Closed-form bounds for a C₂₃H₁₇ radical with four hexagons in the Hubbard model

The molecule is C₂₃H₁₇, with the SMILES [CH](c1ccccc1)c1ccc2ccc(-c3ccccc3)cc2c1. Its 23 carbons, numbered in that order, have one π orbital each, and the 26 bonds are 1–2–…–7, 8–9–…–20, 21–22–23, 1–8, 2–7, 8–23, 11–22, 14–21 and 15–20. The Hamiltonian is H = −t Σ hᵢⱼ + U Σ nᵢ↑nᵢ↓, where hᵢⱼ = Σσ (c†ᵢσ cⱼσ + h.c.) hops along a bond. Here t = 1 and U = 6, so energies are in units of t.

We bracket E₀, the lowest energy of this finite lattice model with 23 π electrons, from the bond graph and its spectrum. Working figures are rounded, while bounds come from interval arithmetic.

Bounds are rounded outwards (lower ones down, upper ones up), and working figures to the nearest. Gaps and percentages come from the printed bounds.

The graph is bipartite, with the 12 atoms 1, 3, 5, 7, 9, 11, 13, 15, 17, 19, 21 and 23 on one sublattice and 11 on the other, so by Lieb's theorem the ground state has spin 1/2. Its adjacency matrix A has one zero eigenvalue, and the others are ±x, where y = x² solves y¹¹ − 26y¹⁰ + 290y⁹ − … − 380 = 0. So x = 2.4100, 2.1973, 2.0734, 1.7451, 1.4548, 1.2535, 1.1281, 1 (twice), 0.8481 and 0.5832. Dropping the repulsion gives E₀ ≥ −2Σx ≥ −31.387.

At half filling the repulsion equals 3Σ(nᵢ − 1)². Give each atom all of its repulsion and half of each hop. Its d neighbours act as one orbital with hopping √d/2, so that star's lowest energy is 1.5 − √(2.25 + d). With 17 of degree 2 and six of degree 3, E₀ ≥ −17×0.5616 − 6×0.7913 = −14.2950.

Langer and Mattis's bound splits H − 34.5 by spin, into two copies of Tσ + 1.5Σsᵢ(nᵢσ − ½), where Tσ is one spin's hopping and sᵢ = 2nᵢ,−σ − 1 = ±1 is conserved. With s the diagonal matrix of those signs, each is at least −½tr√(A² + 2.25 − 1.5(As + sA)). Changing sign on one sublattice reverses only the last term, so by concavity it can be dropped:
E₀ ≥ 34.5 − tr√(A² + 2.25) ≈ 34.5 − 2(2.8387 + 2.6605 + 2.5591 + 2.3012 + 2.0896 + 1.9548 + 1.8769 + 2×1.8028 + 1.7232 + 1.6094) − 1.5 = −13.4380, and the certified bound is E₀ ≥ −13.438.

For upper bounds, let the two spins fill the negative levels of −A with opposite staggered potentials ±Δ. At Δ = 2.6, with ω = √(x² + Δ²), each eigenvalue ±x contributes −x²/ω to the hopping energy and Δ/ω to the total staggered moment.

x | eigenvalues | ω | x²/ω | Δ/ω
2.4100 | 2 | 3.545 | 1.638 | 0.733
2.1973 | 2 | 3.404 | 1.418 | 0.764
2.0734 | 2 | 3.326 | 1.293 | 0.782
1.7451 | 2 | 3.131 | 0.973 | 0.830
1.4548 | 2 | 2.979 | 0.710 | 0.873
1.2535 | 2 | 2.886 | 0.544 | 0.901
1.1281 | 2 | 2.834 | 0.449 | 0.917
1.0000 | 4 | 2.786 | 0.359 | 0.933
0.8481 | 2 | 2.735 | 0.263 | 0.951
0.5832 | 2 | 2.665 | 0.128 | 0.976
0.0000 | 1 | 2.600 | 0.000 | 1.000

The hopping energy is −16.268, and the moment per atom is m = 0.8777. Each atom's double occupancy is (1 − mᵢ²)/4, and uneven moments only lower the total, so this spin-density wave's repulsion is at most 34.5(1 − m²) ≈ 7.923, and E₀ ≤ −8.344. A self-consistent unrestricted determinant reaches −8.360, with |n↑ − n↓| = 0.90 (1), 0.89 (3, 4, 5, 6, 7, 9, 10, 12, 13, 16, 17, 18, 19, 20, 21, 23) and 0.84 (2, 8, 11, 14, 15, 22) on the atoms in brackets.

A product of singlets puts the six-electron ground state on the hexagons {2, 3, 4, 5, 6, 7}, {8, 9, 10, 11, 22, 23} and {15, 16, 17, 18, 19, 20} (at most −2.6485 each) and the two-electron one on 12–13 and 14–21 (3 − √13 = −0.6056 each), and leaves one electron on atom 1. The other six bonds average to zero, so E₀ ≤ −9.156.

With the product of singlets, −13.438 ≤ E₀ ≤ −9.156, a gap of 47% of that state's binding energy from separate atoms. The ground state is also a trial state at any other U′, with energy E₀ + (U′ − 6)D, where D = Σ⟨nᵢ↑nᵢ↓⟩. Langer and Mattis's bound is −22.547 at U′ = 2 and −5.686 at U′ = 17.5, so (−5.686 + 9.156)/11.5 ≤ D ≤ (−9.156 + 22.547)/4. The mean double occupancy D/23 therefore lies between 0.013 and 0.146.